An exotic atom with three K⁻ and two μ⁻ around a charge 10

Three K⁻ and two μ⁻, with masses rounded to 14/3 and 1, move in the continuum around a fixed point charge, with Coulomb forces alone: H = Σ (pᵢ²/(2mᵢ) − 10/rᵢ) + Σ 1/rᵢⱼ. The K⁻ are bosons. The μ⁻ are spin-½ fermions. Bound the lowest energy E.

Final and intermediate bounds are rounded outwards (lower ones down, upper ones up). Gaps come from the printed bounds.

1. No repulsion. The 1s orbitals have exponents 140/3 and 10 and energies −700/3 and −50, so E ≥ −3·(700/3) − 2·50 = −800.

2. Pair projections. By Cauchy–Schwarz, 1/rᵢⱼ is at least 1/⟨rᵢⱼ⟩ times the projector on both being in 1s. For 1s exponents a and b, ⟨r⟩ = 3/(2a) + 3/(2b) − (3a² + 7ab + 3b²)/(2(a + b)³). With lengths in units of 1/10:
K⁻K⁻: ⟨r⟩ = 35/(16·(14/3)) ≤ 0.4688, and 10/0.4688 ≥ 21.33
K⁻μ⁻: ⟨r⟩ = 3/(28/3) + 3/2 − (3·(14/3)² + 7·(14/3) + 3·1²)/(2·(17/3)³) ≤ 1.544, and 10/1.544 ≥ 6.47
μ⁻μ⁻: ⟨r⟩ = 35/16 ≤ 2.188, and 10/2.188 ≥ 4.57
Leaving 1s costs at least 175 for K⁻ and 37.5 for μ⁻. The projectors commute, so it's enough to list the extra energy by how many of each species stay in 1s:
(3, 2): 3·21.33 + 6·6.47 + 4.57 = 107.38
(3, 1): 37.5 + 3·21.33 + 3·6.47 = 120.9
(3, 0): 2·37.5 + 3·21.33 = 138.99
(2, 2): 175 + 21.33 + 4·6.47 + 4.57 = 226.78
In all other cases the excitations alone cost more than the first row. The least is at (3, 2), so E ≥ −800 + 107.38 ≥ −692.7.

3. A trial state. The orbital e^(−ar) has ⟨p²⟩ = a² and ⟨1/r⟩ = a, and repels e^(−br) by ab(a² + 3ab + b²)/(a + b)³. Use e^(−44r) for K⁻ and e^(−7r) for μ⁻, with opposite spins for the two μ⁻.
K⁻: 44²/(28/3) − 10·44 ≤ −232.5
μ⁻: 7²/2 − 10·7 = −45.5
K⁻K⁻: ⟨1/r⟩ = 5·44/8 = 27.5
K⁻μ⁻: ⟨1/r⟩ = 44·7·(44² + 3·44·7 + 7²)/51³ ≤ 6.76
μ⁻μ⁻: ⟨1/r⟩ = 5·7/8 ≤ 4.38
E ≤ −3·232.5 − 2·45.5 + 3·27.5 + 6·6.76 + 4.38 ≤ −661.0.

Result: −692.7 ≤ E ≤ −661.0. The gap is 22.8% of the trial energy's rise above step 1, 139. The trial orbitals correspond to charges of about 9.43 for K⁻ and 7.00 for μ⁻.

Second case. Three K⁻ and two μ⁻, with masses rounded to 14/3 and 1, move in the continuum around a fixed point charge, with Coulomb forces alone: H = Σ (pᵢ²/(2mᵢ) − 12/rᵢ) + Σ 1/rᵢⱼ.

1. No repulsion. The 1s orbitals have exponents 56 and 12 and energies −336 and −72, so E ≥ −3·336 − 2·72 = −1152.

2. Pair projections. With lengths in units of 1/12:
K⁻K⁻: ⟨r⟩ = 35/(16·(14/3)) ≤ 0.4688, and 12/0.4688 ≥ 25.59
K⁻μ⁻: ⟨r⟩ = 3/(28/3) + 3/2 − (3·(14/3)² + 7·(14/3) + 3·1²)/(2·(17/3)³) ≤ 1.544, and 12/1.544 ≥ 7.77
μ⁻μ⁻: ⟨r⟩ = 35/16 ≤ 2.188, and 12/2.188 ≥ 5.48
Leaving 1s costs at least 252 for K⁻ and 54 for μ⁻.
(3, 2): 3·25.59 + 6·7.77 + 5.48 = 128.87
(3, 1): 54 + 3·25.59 + 3·7.77 = 154.08
(3, 0): 2·54 + 3·25.59 = 184.77
(2, 2): 252 + 25.59 + 4·7.77 + 5.48 = 314.15
In all other cases the excitations alone cost more than the first row. The least is at (3, 2), so E ≥ −1152 + 128.87 ≥ −1023.2.

3. A trial state. Use e^(−53r) for K⁻ and e^(−9r) for μ⁻, with opposite spins for the two μ⁻.
K⁻: 53²/(28/3) − 12·53 ≤ −335.0
μ⁻: 9²/2 − 12·9 = −67.5
K⁻K⁻: ⟨1/r⟩ = 5·53/8 ≤ 33.13
K⁻μ⁻: ⟨1/r⟩ = 53·9·(53² + 3·53·9 + 9²)/62³ ≤ 8.65
μ⁻μ⁻: ⟨1/r⟩ = 5·9/8 ≤ 5.63
E ≤ −3·335.0 − 2·67.5 + 3·33.13 + 6·8.65 + 5.63 ≤ −983.0.

Result: −1023.2 ≤ E ≤ −983.0. The gap is 23.8% of the trial energy's rise above step 1, 169. The trial orbitals correspond to charges of about 11.4 for K⁻ and 9.00 for μ⁻.

Third case. Four K⁻ and one μ⁻, with masses rounded to 14/3 and 1, move in the continuum around a fixed point charge, with Coulomb forces alone: H = Σ (pᵢ²/(2mᵢ) − 8/rᵢ) + Σ 1/rᵢⱼ.

1. No repulsion. The 1s orbitals have exponents 112/3 and 8 and energies −448/3 and −32, so E ≥ −4·(448/3) − 32 = −1888/3 ≥ −629.4.

2. Pair projections. With lengths in units of 1/8:
K⁻K⁻: ⟨r⟩ = 35/(16·(14/3)) ≤ 0.4688, and 8/0.4688 ≥ 17.06
K⁻μ⁻: ⟨r⟩ = 3/(28/3) + 3/2 − (3·(14/3)² + 7·(14/3) + 3·1²)/(2·(17/3)³) ≤ 1.544, and 8/1.544 ≥ 5.18
Leaving 1s costs at least 112 for K⁻ and 24 for μ⁻.
(4, 1): 6·17.06 + 4·5.18 = 123.08
(4, 0): 24 + 6·17.06 = 126.36
(3, 1): 112 + 3·17.06 + 3·5.18 = 178.72
In all other cases the excitations alone cost more than the first row. The least is at (4, 1), so E ≥ −1888/3 + 123.08 = −37969/75 ≥ −506.3.

3. A trial state. Use e^(−33r) for K⁻ and e^(−4r) for μ⁻.
K⁻: 33²/(28/3) − 8·33 ≤ −147.3
μ⁻: 4²/2 − 8·4 = −24
K⁻K⁻: ⟨1/r⟩ = 5·33/8 ≤ 20.63
K⁻μ⁻: ⟨1/r⟩ = 33·4·(33² + 3·33·4 + 4²)/37³ ≤ 3.92
E ≤ −4·147.3 − 24 + 6·20.63 + 4·3.92 ≤ −473.7.

Result: −506.3 ≤ E ≤ −473.7. The gap is 20.9% of the trial energy's rise above step 1, 155.7. The trial orbitals correspond to charges of about 7.07 for K⁻ and 4.00 for μ⁻.

Fourth case. Four K⁻ and one μ⁻, with masses rounded to 14/3 and 1, move in the continuum around a fixed point charge, with Coulomb forces alone: H = Σ (pᵢ²/(2mᵢ) − 10/rᵢ) + Σ 1/rᵢⱼ.

1. No repulsion. The 1s orbitals have exponents 140/3 and 10 and energies −700/3 and −50, so E ≥ −4·(700/3) − 50 = −2950/3 ≥ −983.4.

2. Pair projections. With lengths in units of 1/10:
K⁻K⁻: ⟨r⟩ = 35/(16·(14/3)) ≤ 0.4688, and 10/0.4688 ≥ 21.33
K⁻μ⁻: ⟨r⟩ = 3/(28/3) + 3/2 − (3·(14/3)² + 7·(14/3) + 3·1²)/(2·(17/3)³) ≤ 1.544, and 10/1.544 ≥ 6.47
Leaving 1s costs at least 175 for K⁻ and 37.5 for μ⁻.
(4, 1): 6·21.33 + 4·6.47 = 153.86
(4, 0): 37.5 + 6·21.33 = 165.48
(3, 1): 175 + 3·21.33 + 3·6.47 = 258.4
In all other cases the excitations alone cost more than the first row. The least is at (4, 1), so E ≥ −2950/3 + 153.86 ≥ −829.5.

3. A trial state. Use e^(−42r) for K⁻ and e^(−6r) for μ⁻.
K⁻: 42²/(28/3) − 10·42 = −231
μ⁻: 6²/2 − 10·6 = −42
K⁻K⁻: ⟨1/r⟩ = 5·42/8 = 26.25
K⁻μ⁻: ⟨1/r⟩ = 42·6·(42² + 3·42·6 + 6²)/48³ ≤ 5.83
E ≤ −4·231 − 42 + 6·26.25 + 4·5.83 ≤ −785.1.

Result: −829.5 ≤ E ≤ −785.1. The gap is 22.4% of the trial energy's rise above step 1, 198.3. The trial orbitals correspond to charges of about 9.00 for K⁻ and 6.00 for μ⁻.